Classical Heisenberg spins on the Kekulé-distorted honeycomb lattice, with J₁, J₂, J₄ and J₅

The infinite Kekulé-distorted honeycomb lattice has sites (0,−2), (2,−2), (−2,0), (2,0), (−2,2), (0,2), repeated with periods (7,0) and (0,7), with metric R² = x² + xy + y². Each site has a classical unit vector S in three dimensions, and H = Σ J Sᵢ·Sⱼ, counting each pair once, with couplings labelled by symmetry class.

class | R² | example | pairs per site
1 | 4 | (2,0) to (0,2) | 1
2 | 9 | (2,0) to (5,0) | 1/2
4 | 16 | (−2,0) to (2,0) | 1/2
5 | 19 | (5,0) to (0,2) | 2

Bound the ground-state energy per site, E₀, for (J₁, J₂, J₄, J₅) = (−5, −1, 3, 4), (−10, 3, −4, −6), (6, 1, −6, −3) and (4, 1, 1, 1).

Decimal bounds are rounded outwards (lower ones down, upper ones up). The field that saturates the spins is rounded up, and gaps come from the printed bounds.

The Luttinger–Tisza method relaxes |S| = 1 on every site to ⟨|S|²⟩ = 1 on average. The energy is then a quadratic form in Fourier modes, so E₀ ≥ min λ(k), where λ is the lowest eigenvalue of Λ = ½ Σ J e^(ik·r), summed over the separations r from one sublattice to another. Here k·r = ux + vy, and the sublattices are those of (0,2), (2,0), (0,−2), (−2,0), (2,−2) and (−2,2). The nonzero upper entries are
Λ₁₂ = (1/2)J₁ e^(i(2u−2v))
Λ₁₃ = (1/2)J₂ e^(3iv) + (1/2)J₄ e^(−4iv)
Λ₁₄ = Λ₂₃ = (1/2)J₅(e^(i(5u−2v)) + e^(i(−2u+5v)))
Λ₁₅ = (1/2)J₅(e^(i(2u+3v)) + e^(i(−5u+3v)))
Λ₁₆ = (1/2)J₁ e^(−2iu)
Λ₂₄ = (1/2)J₂ e^(3iu) + (1/2)J₄ e^(−4iu)
Λ₂₅ = (1/2)J₁ e^(−2iv)
Λ₂₆ = (1/2)J₅(e^(i(3u+2v)) + e^(i(3u−5v)))
Λ₃₄ = (1/2)J₁ e^(i(−2u+2v))
Λ₃₅ = (1/2)J₁ e^(2iu)
Λ₃₆ = (1/2)J₅(e^(i(5u−3v)) + e^(i(−2u−3v)))
Λ₄₅ = (1/2)J₅(e^(i(−3u+5v)) + e^(i(−3u−2v)))
Λ₄₆ = (1/2)J₁ e^(2iv)
Λ₅₆ = (1/2)J₂ e^(i(3u−3v)) + (1/2)J₄ e^(i(−4u+4v))

Symmetric points of the zone, with some exact eigenvalues, are:
k₁ = (0°, 0°): (J₁ − J₂ − J₄ − 2J₅)/2 (×2), (J₂ + J₄ − J₁ − 2J₅)/2 (×2), (4J₅ − 2J₁ − J₂ − J₄)/2, (2J₁ + J₂ + J₄ + 4J₅)/2
k₂ = (25.7°, 0°): (J₄ + 2J₅ − J₁ − J₂)/2, (J₁ + J₂ − J₄ + 2J₅)/2, and four more
k₃ = (−17.1°, 17.1°)

For (−5, −1, 3, 4), in terms of each class's mean C = ⟨Sᵢ·Sⱼ⟩, the energy per site is E = −5C₁ − (1/2)C₂ + (3/2)C₄ + 8C₅ ≥ −15. A squared sum of the spins a, b, c, … of a cluster is never negative, and averaging it over the cluster's symmetry images constrains these means. Brackets give the classes of its pairs. Elaborate squares can do better than simple ones, but are listed only where they match the best bound from λ.
On the triangle a (2,0), b (5,0), c (0,2) [ac in class 1; ab in 2; bc in 5], L₁ = ⟨|b + c − a|²⟩ = 3 − 2C₁ − 2C₂ + 2C₅ ≥ 0.
On the equilateral triangle a (5,0), b (0,2), c (2,5) [all pairs in class 5], ⟨|a + b + c|²⟩ = 3 + 6C₅, so L₂ = 1 + 2C₅ ≥ 0. So E + 21/2 = (1/4)L₁ + (15/4)L₂ + (9/2)(1 − C₁) + (3/2)(1 + C₄) ≥ 0.
In floating point, λ = −15/2, −6.2291, −7.2787 at the symmetric points. The least found is −7.5041, at k = (7°, 3.5°). A grid of N steps along each reciprocal period misses at most B(2π/N)²/8, where B sums bounds on Λ's second derivatives in those phases. With B = 272/49, the grids N = 8, 64, 8192 (refined only where needed, in interval arithmetic) have the least λ = −15/2, −7.5040, −7.50409, and so prove E₀ ≥ −7.93, −7.5107, −7.5041, in 0.6 s.
Coplanar spins at azimuth k·r + φ on the site at r (one φ for each sublattice), with k = (0°, 0°), φ = (0°, −60°, 180°, 120°, −120°, 60°), all at polar angle 90° (as whenever none is given), have C = (1/2, −1, −1, −1/2) and E = −15/2. Noncoplanar spins with k = (−3.5°, 3.5°), φ = (0°, 144.5°, 144.5°, 0°, 165.9°, −21.5°) and polar angles (148.9°, 148.9°, 31.1°, 31.1°, 90°, 90°) have C = (0.520101, −0.943218, −0.916333, −0.499837) and E ≤ −7.5020. So −7.5041 ≤ E₀ ≤ −7.5020. Relative to the size of the upper bound, the gaps were 99.9% (bonds), 40% (squares) and 0.028% (Luttinger–Tisza). The lower bound used only ⟨|S|²⟩ = 1, so it holds for every mode. The uniform mode has eigenvalue 4, so at magnetization M, E ≥ −7.5041 + 11.5041M², and a field h ≥ 23.01, which adds −hM, saturates the spins.

For (−10, 3, −4, −6), E = −10C₁ + (3/2)C₂ − 2C₄ − 12C₅ ≥ −51/2.
On the sites of L₁, ⟨|a + b − 2c|²⟩ = 6 − 4C₁ + 2C₂ − 4C₅, so L₃ = 3 − 2C₁ + C₂ − 2C₅ ≥ 0. So E + 45/2 = (3/2)L₃ + 7(1 − C₁) + 2(1 − C₄) + 9(1 − C₅) ≥ 0.
Here λ = −45/2, −8.6414, −6.8160 at the symmetric points. The least found is −45/2, at k₁.
Collinear spins with k = (0°, 0°), φ = (0°, 0°, 0°, 0°, 0°, 0°) have C = (1, 1, 1, 1) and E = −45/2. So E₀ = −45/2. The gaps were 13% (bonds) and 0 (squares).

For (6, 1, −6, −3), E = 6C₁ + (1/2)C₂ − 3C₄ − 6C₅ ≥ −31/2.
Here λ = −19/2, −19/2, −7.7650 at the symmetric points. The least found is −9.6972, at k = (12.7°, 0°). With B = 270/49, the grids N = 8, 64, 8192 have the least λ = −9.6971, −9.6971, −9.6972, and so prove E₀ ≥ −10.13, −9.7038, −9.6973, in 0.4 s. The eigenvector there would need |S|² in about the ratio 0.41 : 1 : 0.41 : 1 : 1 : 1 on the sublattices.
Coplanar spins with k = (3.8°, −3.8°), φ = (0°, −156.8°, −156.8°, 0°, 29.2°, 174°) have C = (−0.90921, −0.97814, −0.66016, 0.93242) and E ≤ −9.5583. Noncoplanar spins, optimized in the 36-site cell with periods (7,7), (21,−21) (directions not listed), have C = (−0.61721, −0.95711, 0.52193, 0.63949) and E ≤ −9.5845. So −9.6973 ≤ E₀ ≤ −9.5845. The gaps were 62% (bonds) and 1.2% (Luttinger–Tisza).

For (4, 1, 1, 1), E = 4C₁ + (1/2)C₂ + (1/2)C₄ + 2C₅ ≥ −7.
On the sites of L₁, L₄ = ⟨|a + b + c|²⟩ = 3 + 2C₁ + 2C₂ + 2C₅ ≥ 0. So E + 11/2 = (3/4)L₂ + (1/4)L₄ + (7/2)(1 + C₁) + (1/2)(1 + C₄) ≥ 0.
Here λ = −3, −5, −5.2720 at the symmetric points. The least found is −5.2720, at k₃. With B = 90/49, the grids N = 8, 64, 8192 have the least λ = −5.2322, −5.2713, −5.2720, and so prove E₀ ≥ −5.38, −5.2736, −5.2721.
Coplanar spins with k = (34.3°, −34.3°), φ = (0°, 37°, 37°, 0°, 154.3°, −117.2°) have C = (−0.9948, 0.4094, −0.9948, −0.5000) and E ≤ −5.2719. So −5.2721 ≤ E₀ ≤ −5.2719. The gaps were 33% (bonds), 4.3% (squares) and 0.0038% (Luttinger–Tisza, all from the grid and rounding).